The three lowest S levels of four bosons on a centre of charge 10, by Lehmann's method

Four identical spinless bosons of unit mass and charge −1 move around a fixed charge Z = 10. In the continuum and in atomic units, H = Σᵢ(pᵢ²/2 − 10/rᵢ) + Σᵢ<ⱼ 1/rᵢⱼ. The sector S has L = 0 and even parity, with multiplets at E₁ ≤ E₂ ≤ …. Enclose E₁, E₂ and E₃.

Bounds and ranges are rounded outwards (lower ends down, upper ends up), with c and η rounded up. Gaps and the last table's ranges come from the printed numbers.

For a large nuclear charge Z, first-order perturbation theory gives:
order as Z → ∞ | configuration | energy | at Z = 10
1 | 1s⁴ | −(2)Z² + 3.7500Z | −162.50
2 | 1s³2s | −(13/8)Z² + 2.5705Z | −136.80
3 | 1s³3s | −(14/9)Z² + 2.1908Z | −133.65
4 | 1s³4s | −(49/32)Z² + 2.0549Z | −132.58

Lehmann's method needs a proved count of the S levels below some ρ. Bazley's inequality 1/r₁₂ ≥ P(P r₁₂ P)⁻¹P gives solvable Hamiltonians below H, where P projects on pairs from a set of hydrogenic and compact Slater-type orbitals. All omitted orbitals of each l are lowered to the first of them (marked ≥) and feel no repulsion, so the lowest state that uses one is infinitely degenerate, and caps every bound.
orbitals | states | cap (core + omitted orbitals) | E₁ ≥ | E₂ ≥ | E₃ ≥ | E₄ ≥
no repulsion | – | – | −200 | −162.5 | −155.556 | −153.125
1s–4s | 35 | S + ≥5s at −137.769 | −171.622 | −143.014 | −138.859 | −137.769
1s–5s + 2 compact | 148 | S + ≥6s at −134.701 | −167.273 | −140.350 | −136.359 | −134.995
1s–5s + 5 compact | 363 | S + ≥6s at −134.035 | −165.930 | −139.505 | −135.641 | −134.312
1s–5s + 9 compact | 1006 | S + ≥6s at −133.832 | −165.507 | −139.163 | −135.385 | −134.088
1s–5s + 14 compact | 3032 | S + ≥6s at −133.745 | −165.336 | −138.970 | −135.243 | −133.973
1s–6s + 25 compact | 20518 | S + ≥7s at −133.282 | −165.160 | −138.820 | −135.120 | −133.857

From above, 500 Gaussians exp(−Σ aᵢⱼ rᵢ·rⱼ), projected on S, give E₁ ≤ −164.773829, E₂ ≤ −138.57117 and E₃ ≤ −134.8901. E₁ and E₂ are at least 25 apart; E₂ and E₃ are at least 3.4 apart; E₃ and E₄ are at least 1.0 apart. So exactly three levels lie below ρ = −133.857.

If (H − x)(H − ρ)/(H + c) is negative on a j-dimensional trial space, with H + c > 0, at least j levels lie between x and ρ. For normalized Ritz vectors ψᵢ with values Uᵢ, the inverse is needed only on Rᵢ = (H − Uᵢ)ψᵢ, and only from above (Goerisch). Split H into kinetic and potential energy, T + V. In this sector H ≥ −165.16, so a dilation gives 0.7T + V ≥ −165.16/0.7. Hence H + c ≥ 0.3(T + 40) for c = 248 ≥ 0.3 × 40 + 165.16/0.7. Heat kernels then give a matrix η ≥ ⟨Rᵢ,(T + 40)⁻¹Rⱼ⟩. As (ρ + c)/0.3 ≤ 381, level i loses about 381ηᵢᵢ/(ρ − Uᵢ) while that is well below the spacings. Otherwise a higher vector's loss can drag down the levels beneath it. The proved bounds solve the whole 3×3 problem, in ball arithmetic.
25 Gaussians (2.6 s):
  U₁ = −164.694, ‖R₁‖² = 2610, η₁₁ = 0.0746, proved E₁ ≥ −165.607
  U₂ = −138.468, ‖R₂‖² = 2210, η₂₂ = 0.0953, proved E₂ ≥ −160.7
  U₃ = −134.804, ‖R₃‖² = 2160, η₃₃ = 0.0833, proved E₃ ≥ −145.8
70 Gaussians (11 s):
  U₁ = −164.7682, ‖R₁‖² = 675, loss ≈ 381 × 0.00549/30.9 = 0.068, proved E₁ ≥ −164.8358
  U₂ = −138.563, ‖R₂‖² = 567, loss ≈ 381 × 0.00685/4.71 = 0.55, proved E₂ ≥ −139.121
  U₃ = −134.882, ‖R₃‖² = 539, loss ≈ 381 × 0.00662/1.03 = 2.4, proved E₃ ≥ −137.28
200 Gaussians (77 s):
  U₁ = −164.77354, ‖R₁‖² = 156, loss ≈ 381 × 3.11×10⁻⁴/30.9 = 0.0038, proved E₁ ≥ −164.77737
  U₂ = −138.5707, ‖R₂‖² = 207, loss ≈ 381 × 4.23×10⁻⁴/4.71 = 0.034, proved E₂ ≥ −138.6050
  U₃ = −134.889, ‖R₃‖² = 199, loss ≈ 381 × 4.03×10⁻⁴/1.03 = 0.15, proved E₃ ≥ −135.038
500 Gaussians (510 s):
  U₁ = −164.773829, ‖R₁‖² = 52.7, loss ≈ 381 × 1.67×10⁻⁵/30.9 = 2.1×10⁻⁴, proved E₁ ≥ −164.774034
  U₂ = −138.57117, ‖R₂‖² = 47.9, loss ≈ 381 × 2.68×10⁻⁵/4.71 = 0.0022, proved E₂ ≥ −138.57334
  U₃ = −134.8901, ‖R₃‖² = 46.8, loss ≈ 381 × 2.75×10⁻⁵/1.03 = 0.010, proved E₃ ≥ −134.9003

Lower bounds with 500 Gaussians, and gaps relative to binding energies of about 32.7, 6.52 and 2.84:
method | E₁ | E₂ | E₃
comparison Hamiltonian | −165.160 (1.2%) | −138.820 (3.8%) | −135.120 (8.1%)
Lehmann without the weight 1/(H + c) | −180.3 (47%) | −166.5 (428%) | −148.7 (486%)
one vector, ρ = the next comparison level | −164.774064 (0.00072%) | −138.57409 (0.045%) | −134.9003 (0.36%)
one vector, ρ = the bound just proved for the level above | −164.774062 (0.00071%) | −138.57393 (0.042%) | −134.9003 (0.36%)
all three vectors together | −164.774034 (0.00063%) | −138.57334 (0.033%) | −134.9003 (0.36%)
For E₁, moving ρ from −138.820 to −133.857 by including the higher vectors narrows the gap by a factor of 1.1.

The S continuum starts at the lowest S level of three bosons, which a separate calculation puts in [−132.05327, −132.05324]. The best enclosures follow, with each binding energy also written as 24.5/ν². The last two columns are the trial states', and uncertified.
i | Eᵢ | Eᵢ − E₁ | binding | ν | ⟨Σrᵢ⟩ | repulsion
1 | [−164.774034, −164.773829] | 0 | [32.72055, 32.72080] | [0.8653087, 0.8653121] | 0.677 | 32.96
2 | [−138.57334, −138.57117] | [26.2004, 26.2029] | [6.5179, 6.5201] | [1.93845, 1.93879] | 1.29 | 22.16
3 | [−134.9003, −134.8901] | [29.873, 29.884] | [2.836, 2.848] | [2.9330, 2.9393] | 2.34 | 19.42